Cutting a 12-site piece of the triangular lattice into fragments: lower bounds in the Hubbard model

The sites, with one orbital each, lie on a triangular grid:

   1       2   3   4
 5   6   7       8   9
          10  11  12

The 17 nearest-neighbour bonds are 2–3–4, 5–6–7, 8–9, 10–11–12, 1–5, 1–6, 2–7, 3–8, 4–8, 4–9, 7–10, 8–11, 8–12 and 9–12. The Hamiltonian is H = −t Σ hᵢⱼ + U Σ nᵢ↑nᵢ↓, where hᵢⱼ = Σσ (c†ᵢσ cⱼσ + h.c.) hops along a bond. Here t = 1 and U = 3, so energies are in units of t.

We bound E₀, the lowest energy of this finite lattice model with 12 electrons, using interacting pieces of at most six sites.

Bounds are rounded outwards (lower ones down, upper ones up), unless marked “about”. Gaps and percentages come from the printed numbers.

From above, the best determinant found, with Sᶻ = 1, gives −8.159 and a Lanczos vector of spin 0 over 853,776 determinants gives E₀ ≤ −9.468, with a hopping energy of −15.5. For a lower bound, put xᵢ = nᵢ − 1 and qᵢ = xᵢ²/2. Since Σxᵢ = 0, the on-site terms equal 3Σqᵢ, and any multiple μΣxᵢ can be subtracted. If H is cut into pieces, E₀ is at least the sum of their lowest eigenvalues, each taken over all electron numbers N and spins S (Anderson's bound).

Start with the bonds. Each term is shared equally among those of the 17 pieces that contain it. Here μ = 0. Like pieces share a row.

piece | how many | N, S | energy ≥
−h₁₅ + (3/2)(q₁ + q₅) | 1 | 2, 0 | −1.3861
−h₁₆ + (3/2)q₁ + q₆ | 6 | 2, 0 | −1.4704
−h₃₄ + q₃ + q₄ | 5 | 2, 0 | −1.5616
−h₃₈ + q₃ + 0.6q₈ | 5 | 2, 0 | −1.6397

So E₀ ≥ −1.3861 − 6×1.4704 − 5×1.5616 − 5×1.6397 = −26.2150. The pieces' ground states disagree: ⟨q₃⟩ is 0.175 in {2, 3} but 0.201 in {3, 8} (the symmetry-averaged trial state has 0.171). Moving a little of a term to the piece where it contributes the higher energy raises the sum.

The next table tunes the shares, then adds a free-electron piece that spans the whole graph (its minimum is −Σ|one-electron levels|), and then lets overlapping pieces trade terms Sᵢ·Sⱼ, xᵢxⱼ and longer hops that cancel in the sum. Each entry has its own tuned μ. A piece that lies inside a larger one is dropped.

pieces | how many | sites in each | equal | tuned | free piece | trades | gap/hopping energy | seconds
bonds | 17 | 2 | −26.22 | −26.18 | −15.01 | −15.01 | 36% | 1.3
stars (a site and its neighbours) | 7 | 3–6 | −12.11 | −10.84 | −10.83 | −10.55 | 7.0% | 3.7
connected triples | 25 | 3 | −16.51 | −13.43 | −12.30 | −12.13 | 17% | 3.0
connected sets of four | 36 | 4 | −16.14 | −11.09 | −11.09 | −10.73 | 8.1% | 7.0

For the stars, the three steps remove 48%, 0.4% and 11% of the equal shares' gap. Without the free piece, the tuned bonds do worse than simply dropping U, which gives about −17.25.

Here is a whole certificate on the stars, with the shares from the column “tuned” rounded. Here μ = 0.4. Copies are images under the symmetries of H. A piece's slack is its mean in the symmetry-averaged trial state less its bound.

piece | copies | N, S | energy ≥ | slack
−(h₁₅ + h₁₆ + h₅₆) − 0.15h₆₇ + 3(q₁ + q₅) + 2.7q₆ − 0.4(x₁ + x₅) − 0.3x₆ + 0.05x₇ | 1 | 4, 0 | −1.690 | 0.084
−0.95h₂₃ − 0.6(h₃₄ + h₃₈) − 0.1h₄₈ + 1.85q₂ + 2.45q₃ + 0.15q₄ − 0.1x₂ − 0.3x₃ − 0.05(x₄ + x₈) | 2 | 3, 1/2 | −1.754 | 0.286
−0.05(h₂₃ + h₂₇) + 0.35q₂ − 0.05x₂ | 2 | tie, 2 to 4 electrons | −0.082 | 0.026
−0.95(h₂₇ + h₇,₁₀) − 0.85h₆₇ + 0.8(q₂ + q₁₀) + 0.3q₆ + 3q₇ − 0.25(x₂ + x₁₀) − 0.1x₆ − 0.45x₇ | 1 | 5, 1/2 | −2.296 | 0.359
−0.4(h₃₄ + h₃₈ + h₈,₁₁ + h₁₁,₁₂) − 0.9(h₄₈ + h₈,₁₂) − (h₄₉ + h₈₉ + h₉,₁₂) + 0.55(q₃ + q₁₁) + 2.85(q₄ + q₁₂) + 3(q₈ + q₉) − 0.1(x₃ + x₁₁) − 0.35(x₄ + x₁₂) − 0.3x₈ − 0.4x₉ | 1 | 6, 0 | −3.219 | 0.340

So E₀ ≥ −1.690 − 2×1.754 − 2×0.082 − 2.296 − 3.219 = −10.877. The slacks of all copies add up to 1.407, which is this certificate's gap up to rounding, and 41% of that lies in the piece on {2, 3, 4, 8} and its image. The best entry in the table of all the cuts gives −10.55 ≤ E₀ ≤ −9.468.